Bounds on Li₃⁷⁺ (equilateral triangle, R = 0.5 bohr) carried over from other molecules

Two electrons move in the continuum around fixed nuclei: Li(1), Li(2) and Li(3) form an equilateral triangle of side R, where R = 0.5. In atomic units Ĥ = h₁ + h₂ + 1/r₁₂, with h = −∇²/2 − 3/r_Li(1) − 3/r_Li(2) − 3/r_Li(3). Energies omit the nuclear repulsion, 3·9/0.5 = 54. The point group is D3h, with Li(1) at (0.29, 0, 0), Li(2) at (−0.14, 0.25, 0) and Li(3) at (−0.14, −0.25, 0). How well do certified results for other charges and sizes bound the energy E of its lowest singlet and triplet, with no new integral?

Bounds are rounded outwards (lower ones down, upper ones up), with L/κ and its weighted sum rounded down. Percentages come from the printed numbers.

Let another molecule have the certified lower bound L, and fit on some of these centres when enlarged κ times. Scaling gives κT − ΣZ/r + 1/r₁₂ ≥ L/κ with its charges Z, where T is the kinetic energy. Averaging over equivalent placings shares those charges out. From a library of solved molecules of comparable charge and size, a linear program picks some, with weights w that use no more repulsion than Ĥ has (Σw ≤ 1), and leave a share t = 1 − Σwκ ≥ 0 of T. If charges totalling z are still missing, they and tT are bounded like a hydrogenic atom, which costs z²/t for singlets and 5z²/(8t) for triplets. Then E is at least Σ wL/κ less that cost. Each row names a molecule, its charges and the centres that it is put on, and κ is the first two centres' distance here over that in the molecule (rounded up if irrational).

singlets of diatomics | L | κ | Z at Li(1) | L/κ | w
Li₂⁴⁺ (3, 3) on Li(1), Li(2) | −16.541 | 0.5/0.8 = 0.625 | 2 | −26.466 | 8/13
C₂¹⁰⁺ (6, 6) on Li(1), Li(2) | −62.516 | 0.5/0.5 = 1 | 4 | −62.516 | 1/26
N₂¹²⁺ (7, 7) on Li(1), Li(2) | −101.267 | 0.5/0.3 = 5/3 | 14/3 | −60.761 | 9/26
weighted sum |  | 1 | 3 | −39.7239 | 1

No charge is missing, so E ≥ −39.7239.

singlets of up to three centres | L | κ | Z at Li(1) | L/κ | w
LiHe₂⁵⁺ (3, 2, 2) on Li(1), Li(2), Li(3) | −21.591 | 0.5/0.6 = 5/6 | 7/3 | −25.910 | 0.6
Be₃¹⁰⁺ (4, 4, 4) on Li(1), Li(2), Li(3) | −59.800 | 0.5/0.4 = 1.25 | 4 | −47.840 | 0.4
weighted sum |  | 1 | 3 | −34.6820 | 1

No charge is missing, so E ≥ −34.6820. From above, the library's best singlet trial function for this shape, that of He₃⁴⁺ (2, 2, 2) on Li(1), Li(2), Li(3), with κ = 0.625, has T ≤ 5.975, 1/r₁₂ ≤ 1.420 and Σ1/r ≥ 3.602 at Li(1)/Li(2)/Li(3), so E ≤ 5.975/0.625² + (1.420 − 9·3.602)/0.625 ≤ −34.300.

triplets of diatomics | L | κ | Z at Li(1) | L/κ | w
Li₂⁴⁺ (3, 3) on Li(1), Li(2) | −14.232 | 0.5/0.8 = 0.625 | 2 | −22.772 | 4/7
BBe⁷⁺ (5, 4) on Li(1), Li(2) | −32.201 | 0.5/0.6 = 5/6 | 3 | −38.642 | 3/35
N₂¹²⁺ (7, 7) on Li(1), Li(2) | −83.139 | 0.5/0.3 = 5/3 | 14/3 | −49.884 | 12/35
weighted sum |  | 1 | 3 | −33.4279 | 1

No charge is missing, so E ≥ −33.4279.

triplets of up to three centres | L | κ | Z at Li(1) | L/κ | w
LiHe₂⁵⁺ (3, 2, 2) on Li(1), Li(2), Li(3) | −17.167 | 0.5/0.6 = 5/6 | 7/3 | −20.601 | 0.6
Be₃¹⁰⁺ (4, 4, 4) on Li(1), Li(2), Li(3) | −47.808 | 0.5/0.4 = 1.25 | 4 | −38.247 | 0.4
weighted sum |  | 1 | 3 | −27.6594 | 1

No charge is missing, so E ≥ −27.6594. From above, the library's best triplet trial function for this shape, that of He₃⁴⁺ (2, 2, 2) on Li(1), Li(2), Li(3), with κ = 0.625, has T ≤ 6.898, 1/r₁₂ ≤ 0.928 and Σ1/r ≥ 3.217 at Li(1)/Li(2)/Li(3), so E ≤ 6.898/0.625² + (0.928 − 9·3.217)/0.625 ≤ −27.181.

Solving this system directly shows the losses. In brackets is each bound's distance from the direct upper bound, relative to the ionization energy (the ion's ground energy, from a separate trial function, less this level's upper bound: −18.361 + 34.334 = 15.973 for ¹A₁′, −18.361 + 27.221 = 8.860 for ³E′):

spin | direct enclosure | direct, without electron repulsion | carried lower bounds | carried upper bound
singlet | [−34.33403116, −34.33402479] | −36.726 (15%) | −39.7239 (34%), −34.6820 (2.2%) | −34.300 (0.21%)
triplet | [−27.221989, −27.221792] | −28.710 (17%) | −33.4279 (70%), −27.6594 (4.9%) | −27.181 (0.46%)

The carried bounds alone put the triplet at least 6.6406 above the singlet.